Stark shift of (E)-crotonic acid at 2 kV/cm

Treat (E)-crotonic acid (SMILES C/C=C/C(=O)O), with the dihedrals O(terminal)–C–C–C near 0° and O–C–O–H near 0°, as a rigid rotor with principal axes a, b and c, ignoring nuclear spin and any torsion or inversion (whose tunnelling can average away a component of a real dipole). Its calculated dipole (B3LYP/def2-SVPD) is 1.61 D along the a axis and 1.32 D along the b axis. With no angular momentum about the field, a state is a function of the field's direction n = (x, y, z) in the frame (a, b, c). In GHz, with its rounded rotational constants, a coupling of 0.5034 per D·kV/cm and L = −i n×∇ on the unit sphere,

H = 10.1 L_x² + 1.89 L_y² + 1.61 L_z² − 1.62x − 1.33y.

Bound its lowest eigenvalue E, and how well 2 kV/cm orients the dipole. All claims are about this model, not about experiment.

Bounds, including derived ones and any figure marked "at least", are rounded outwards (lower ones down, upper ones up), and the field term's minimum is rounded down. Gaps and percentages come from the printed bounds.

The field term alone gives E ≥ −2.09603. To use the kinetic energy, take Barta's bound E ≥ min Hψ/ψ with ψ = exp(k·n). The linear part of this local energy is (3.5k_x − 1.62)x + (11.71k_y − 1.33)y, when k_z = 0, and the rest is −10.1(n×k)_x² − 1.89(n×k)_y² − 1.61(n×k)_z². Cancelling the linear part, with k ≈ (0.463, 0.114, 0), proves E ≥ −0.536. The better choice k = (0.38, 0.106, 0) has

Hψ/ψ ≈ −0.29x − 0.0887y − 0.0181x² + 0.1297xy − 0.2325y² − 0.3864z².

Add 0.387(x² + y² + z² − 1), which is zero, and complete the squares:

0.3689(x + 0.1758y − 0.393)² + 0.1431(y − 0.1319)² + 0.0006004z² − 0.4465.

Done in exact fractions, this gives E ≥ −0.447.

From above, k = (0.44, 0.11, 0) has |⟨n⟩| = coth 2|k| − 1/(2|k|) = 0.286977, with |k| = 0.453542, and energy (0.286977/0.453542)(1.75·0.44² + 5.855·0.11² − 1.62·0.44 − 1.33·0.11). Hence E ≤ −0.2843.

For a convergent ladder, keep the spherical harmonics up to J, and within the rest replace the field term by its minimum, about −2.09603. That lowers H and leaves only shell J + 1 coupled; higher shells lie above 1.61(J + 2)(J + 3) − 2.09603. At J = 0 the coupled levels solve E = −1.62²/[3(1.404 − E)] − 1.33²/[3(9.614 − E)], the rest of shell 1 lies at 9.894, and the bound is the least of all these.

J | lower | Ritz (upper) | gap/|E| | time
0 | −0.52 | 0 | 182% | 5 ms
1 | −0.2866 | −0.2805 | 2.1% | 4 ms
2 | −0.285555 | −0.285538 | 0.0060% | 4 ms
3 | −0.28555356 | −0.28555354 | 7.0×10⁻⁶% | 6 ms

So the exponentials miss E by 57% from below and 0.44% from above, and the ladder passes them at J = 1 and J = 2. Second-order perturbation theory, −(1.62²/3.5 + 1.33²/11.71)/3 = −0.3003, is too low by at least 0.014. Harmonic libration about the field, with quanta 2.598 and 4.667, gives half their sum less 2.09603, or 1.5365, too high by at least 1.8. Taken alone, the dipole along a gives [−0.23819, −0.23818] and the dipole along b gives [−0.050222, −0.050221]; their sum is too low by at least 0.0028.

E is concave in the field, and its slope against the relative field is −√(1.62² + 1.33²)⟨cos⟩, for the angle between dipole and field. At 1.98 and 2.02 kV/cm it is at least −0.280129 and −0.291024, against at most −0.285553 midway. So (−0.280129 + 0.285553)/0.01 ≤ √(1.62² + 1.33²)⟨cos⟩ ≤ (−0.285553 + 0.291024)/0.01, and for (E)-crotonic acid ⟨cos⟩ lies in [0.2587, 0.2611]. The last Ritz state has ⟨n⟩ = (0.278, 0.071, 0), uncertified, for a dipole along (0.773, 0.635, 0). The next eigenvalue of this H, 3.5 above E without a field, lies in [3.610435, 3.610437] by the last row's matrices, which is 3.89598 to 3.89600 above it.

Gaps and ratios use the printed bounds unless stated. Intermediate decimals and uncertified values are each rounded from full precision, but the libration estimate uses the printed ones. The comparisons with E use the table's best bounds, which are tighter than the worked exponentials'.